A moment bootstrap for the spinless model with two repulsions on the simple cubic lattice at n = 1/2

Spinless fermions move on an infinite three-dimensional lattice. The bond vectors, in the lattice basis, are of two types:
  α: (1,0,0), (0,1,0), (0,0,1), with t = 1, V = 6
  β (farther pairs): (1,1,0), (1,0,1), (1,0,−1), (1,−1,0), (0,1,1), (0,1,−1), with t = 0, V = 1.5
Each site has 18 bonds.

  H = Σ_bonds [−t T_ij + V q_i q_j],

with T_ij = c†_i c_j + h.c. and q_i = n_i − ½. There are n = 1/2 fermions per site, and e is the ground-state energy per site. Which families of operators raise the lower bound on e most?

Bounds on e are rounded outwards (lower ones down, upper ones up), and a tiny safety margin can shift even round values. Gaps and percentages come from the rounded bounds.

For any operators O_a, the matrix ⟨O_a† O_b⟩ is positive semidefinite. The expectation values (moments) of a ground state averaged over the symmetries of H, particle–hole included, obey this. So the least energy of all symmetric moments that do, and that have the given density, is a lower bound, which a sum of squares certifies. Sites are named by position, so 100 is the site at (1,0,0). The equation of motion
  [c(111), H] = −[c(011) + c(101) + c(110) + c(112) + c(121) + c(211)] + 1.5 [q(001) + q(010) + q(012) + q(021) + q(100) + q(102) + q(120) + q(122) + q(201) + q(210) + q(212) + q(221)] c(111) + 6 [q(011) + q(101) + q(110) + q(112) + q(121) + q(211)] c(111)
suggests which O to try.

Positive density matrices on single bonds, kept throughout, give e ≥ −9.7501. At that optimum the amplitudes g = ⟨c†_i c_j⟩ around a site have Σg² = 6 × 0.500² + 12 × 0.000² ≈ 1.500, above Pauli's limit ⟨n⟩(1 − ⟨n⟩) = 0.500 × 0.500 ≈ 0.250. Operators are taken from windows: those of radius 0 and 1, counted in bonds, around the sites 000 001 010 011 100 101 110 111 hold 8 and 56 sites. Taking as O every c_i and c†_i in the largest window gives −7.8343.

Upper bounds come from trial states. Uncorrelated sites, filled at random, have energy 0. A Hartree–Fock state in a doubled cell (densities that differ by up to 0.93 on equivalent sites) gives e ≤ −2.4814. Separate rods holding 1/2 of the bonds, in matrix-product states of bond dimension 50, give e ≤ −2.2422. A gap is the distance from a lower bound to −2.4814, relative to the energy 2.4814 gained over the uncorrelated sites.

Each round now tries every remaining family and keeps the best. One-site operators fill the window of radius 1, and the others that of radius 0, which has 24 bonds. Here a pair i, j is a bond; a triple i, j, k is any three connected sites; l is two bonds from i. Adjoints are included. The 7-site ρ is the density matrix of the sites 000 001 010 011 100 101 110. Trials above a size limit were skipped. Each entry is the rise of the rounded lower bound, in percent of the distance 5.3529 from −7.8343 to the upper bound, and 0 stands for anything under 0.05.
family | new moments at first | round 1 | round 2 | round 3
{n_i, c†_i c_j} | 37 | 94.2 | kept | kept
c_i c_j | 7 | 20.3 | 0.1 | 0
q_i c_j | 32 | 94.1 | 1.3 | kept
q_i q_j | 7 | 84.1 | 0 | 0
c†_i c_j c_k | 106 | 0 | 0.5 | not tried
q_i q_j c_k | 118 | 92.8 | 0.6 | not tried
c_i c_j c_k | 34 | 84.1 | 0.5 | 0
c†_i c_l | 3 | 0 | 0.7 | 0.1
q_i c_l | 9 | 0 | 0 | 0.5
7-site ρ | 101 | 90.6 | 0.8 | 0.3
Once {n_i, c†_i c_j} is in, the gain from c†_i c_l grows from 0% to 0.7%. Once q_i c_j is in, the gain from q_i c_l grows from 0% to 0.5%. Most of what q_i c_j offered in round 1 is also supplied by {n_i, c†_i c_j}. Most of what q_i q_j c_k offered in round 1 is also supplied by {n_i, c†_i c_j}.

In the ladder each row adds to those above it. The last columns are some uncertified means at one optimum. Sums and limits use their unrounded values.
added | moments | largest matrix | seconds for this solve alone | lower bound | gap | T_ij on α | q_i q_j on α | q_i q_j on β | Σg² | Pauli's limit
bonds only | 3 | 2 | <0.1 | −9.7501 | 293% | 1.000 | −0.250 | −0.250 | 1.500 | 0.250
c_i | 11 | 56 | <0.1 | −7.8343 | 216% | 0.361 | −0.250 | −0.250 | 0.196 | 0.250
{n_i, c†_i c_j} | 48 | 105 | 0.2 | −2.7930 | 13% | 0.316 | −0.147 | 0.089 | 0.150 | 0.250
q_i c_j | 72 | 105 | 0.2 | −2.7234 | 9.8% | 0.262 | −0.135 | 0.055 | 0.103 | 0.250
q_i c_l | 75 | 112 | 0.3 | −2.6945 | 8.6% | 0.245 | −0.135 | 0.053 | 0.090 | 0.250

From the bound −2.6945 after round 3, leaving out c_i costs 0.1117; q_i c_j costs 0.0980; q_i c_l costs 0.0289; {n_i, c†_i c_j} costs 0.0030.

The gap 0.2131 of the best bound splits among the terms of H by the difference of their uncertified means:
term | coefficient per site | mean in the bound | in the best trial state | part of the gap
T_ij on α bonds | −3 | 0.24495 | 0.14473 | 0.301
q_i q_j on α bonds | 18 | −0.13525 | −0.22214 | −1.564
q_i q_j on β bonds | 9 | 0.05276 | 0.21681 | 1.476

Result: −2.6945 ≤ e ≤ −2.4814, a gap of 8.6%.